The saturation field of the periodic Anderson model on the cross-linked ladder

Spin-½ electrons move on an infinite one-dimensional lattice with sites A and B in each cell. Each site i also has a second orbital, labelled i′. Each cell's bonds, with the far end's cell offset in brackets, are of three types:
  α (legs): A–A(1), B–B(1), with t = 1
  β (rungs): A–B, with t = 0.7
  γ (diagonals): A–B(1), B–A(1), with t = −0.2
Each site has five bonds.

  H = −Σ_bonds t T_ij + Σ_sites [U₂ d_i′ + ε′ n_i′ − v T_ii′],

with T_ij = Σ_σ (c†_iσ c_jσ + h.c.), n_i = n_i↑ + n_i↓ and d_i = n_i↑ n_i↓. Here U₂ = 6, ε′ = −3 and v = 0.75. There are n = 2 electrons per site, or 4 per cell. A field adds −ω times the total Sᶻ. What is the least ω = ω_c at which the state with all spins up is a ground state?

Bounds are rounded outwards (lower ones down, upper ones up), and Lanczos's values of Δ up. Percentages come from the printed bounds.

A lower bound on ω_c. The polarized state cannot hop, and is an eigenstate of H with energy −3 per site. If one flipped spin changes H by Δ, a dilute gas of them wins for ω < −Δ. Apply S⁻_A − S⁻_B, summed over the cells R with phase exp(ikR) at k = π. Lanczos's recursion from this state has the diagonal elements 0, 225/739, ≈0.65289, ≈0.87612, ≈1.6499 and squared couplings 11.085, ≈11.762, ≈11.483, ≈10.686. Numbers marked ≈ are rounded from exact fractions, which the later steps use. Two vectors give Δ ≤ −3.1806, and further ones −4.4707, −5.0360 and −5.2571.
A larger basis has every configuration, up to translation, that H reaches in a few steps from a flip within one site. With 136 of them, the lowest Δ is about −2.489 at k = 0, −2.904 at π/6, −3.654 at π/3, −4.364 at π/2, −4.924 at 2π/3, −5.281 at 5π/6 and −5.403 at π. At k = π the proved bounds are:
steps | configurations | ω_c is at least
1 | 38 | 4.4427
2 | 72 | 5.0682
3 | 104 | 5.2957
4 | 136 | 5.4026
6 | 200 | 5.4965
9 | 296 | 5.5466
12 | 392 | 5.5663
The flip can also fall apart. A hole at k = π changes H by at most −3.1908, and a distant down electron at k = 0 by at most −2.4040, so ω_c ≥ 5.5948, which is better.

An upper bound. Spread the terms of one cell of H − ωSᶻ − μ Σ (n_i + n_i′) over equivalent places in a cluster operator h, or in several (I, II, …). The whole is then a positive sum of symmetric copies of these, so if all spins up is lowest in each, it is an exact ground state. The table has the least ω for which this was proved, with each type of term's total shared equally and with the shares optimized. In equal sharing, each of several clusters counts once for every symmetric copy that it has per cell. All sites are equivalent. Sites are named by position, so B1 is site B of cell 1.
row | sites | bonds | equal weights | optimized | excess over 5.5948 | seconds
(a) | A0 A1; A0 B0; A0 B1 | 1α; 1β; 1γ | 10.140 | 6.383 | 14% | 0.2
(b) | A0 B0 A1 | 1α 1β 1γ | 6.618 | 5.597 | 0.039% | 0.5
(c) | A0 B0 A1 B1 | 2α 2β 2γ | 5.596 | 5.596 | 0.021% | 6

Row (a), with sites numbered from 1 as listed, has bonds α 12 in I, β 12 in II and γ 12 in III. At ω = 6.39 and μ = 0, take
  h on I = −0.596(T_11′ + T_22′)/2 − 2 T_12 + 4.768(d_1′ + d_2′)/2 − 2.384(n_1′ + n_2′)/2 − 8.151(Sᶻ_1 + Sᶻ_2)/2 − 5.078(Sᶻ_1′ + Sᶻ_2′)/2.
  h on II = −0.299(T_11′ + T_22′)/2 − 0.7 T_12 + 2.395(d_1′ + d_2′)/2 − 1.197(n_1′ + n_2′)/2 − 2.876(Sᶻ_1 + Sᶻ_2)/2 − 2.549(Sᶻ_1′ + Sᶻ_2′)/2.
  h on III = −0.605(T_11′ + T_22′)/2 + 0.4 T_12 + 4.837(d_1′ + d_2′)/2 − 2.419(n_1′ + n_2′)/2 − 1.753(Sᶻ_1 + Sᶻ_2)/2 − 5.153(Sᶻ_1′ + Sᶻ_2′)/2.
All spins up has −8.9985, −3.9095 and −5.872. With Sᶻ lower by ½, 1, 3/2, … the lowest levels exceed that by about 0.002, 0.003, 2.26, 2.55, 4.74, 5.11, 9.17, 13.23 on I; 0.0009, 0.002, 1.10, 1.28, 2.36, 2.55, 3.99, 5.43 on II; 0.002, 0.003, 0.79, 1.57, 3.36, 4.23, 5.96, 6.91 on III. So ω_c ≤ 6.39. The table's 6.383 has a separate certificate, not shown, with less rounded coefficients.

Row (b) has bonds α 13, β 12, γ 23. At ω = 5.6 and μ = 0.393, take
  h = −0.497 T_11′ − 0.504 T_22′ − 0.499 T_33′ − 2 T_13 − 0.7 T_12 + 0.4 T_23 + 3.98 d_1′ + 4.026 d_2′ + 3.994 d_3′ − 2.25 n_1′ − 2.277 n_2′ − 2.259 n_3′ + 0.004 n_1 − 0.395 n_2 − 0.395 n_3 − 5.533 Sᶻ_1 − 1.534 Sᶻ_2 − 4.133 Sᶻ_3 − 3.699 Sᶻ_1′ − 3.774 Sᶻ_2′ − 3.727 Sᶻ_3′.
All spins up has −18.772. The levels exceed that by about 0.001, 0.003, 0.22, 1.80, 3.88, 5.49, 7.59, 9.27, 11.37, 13.21, 17.71, 22.40. So ω_c ≤ 5.6. The table's 5.597 has a separate certificate.

Result: 5.5948 ≤ ω_c ≤ 5.596. So no larger complex can lie more than 0.0012 per flip below the best of the trial states. The upper bound comes from row (c), by a separate certificate that is not shown.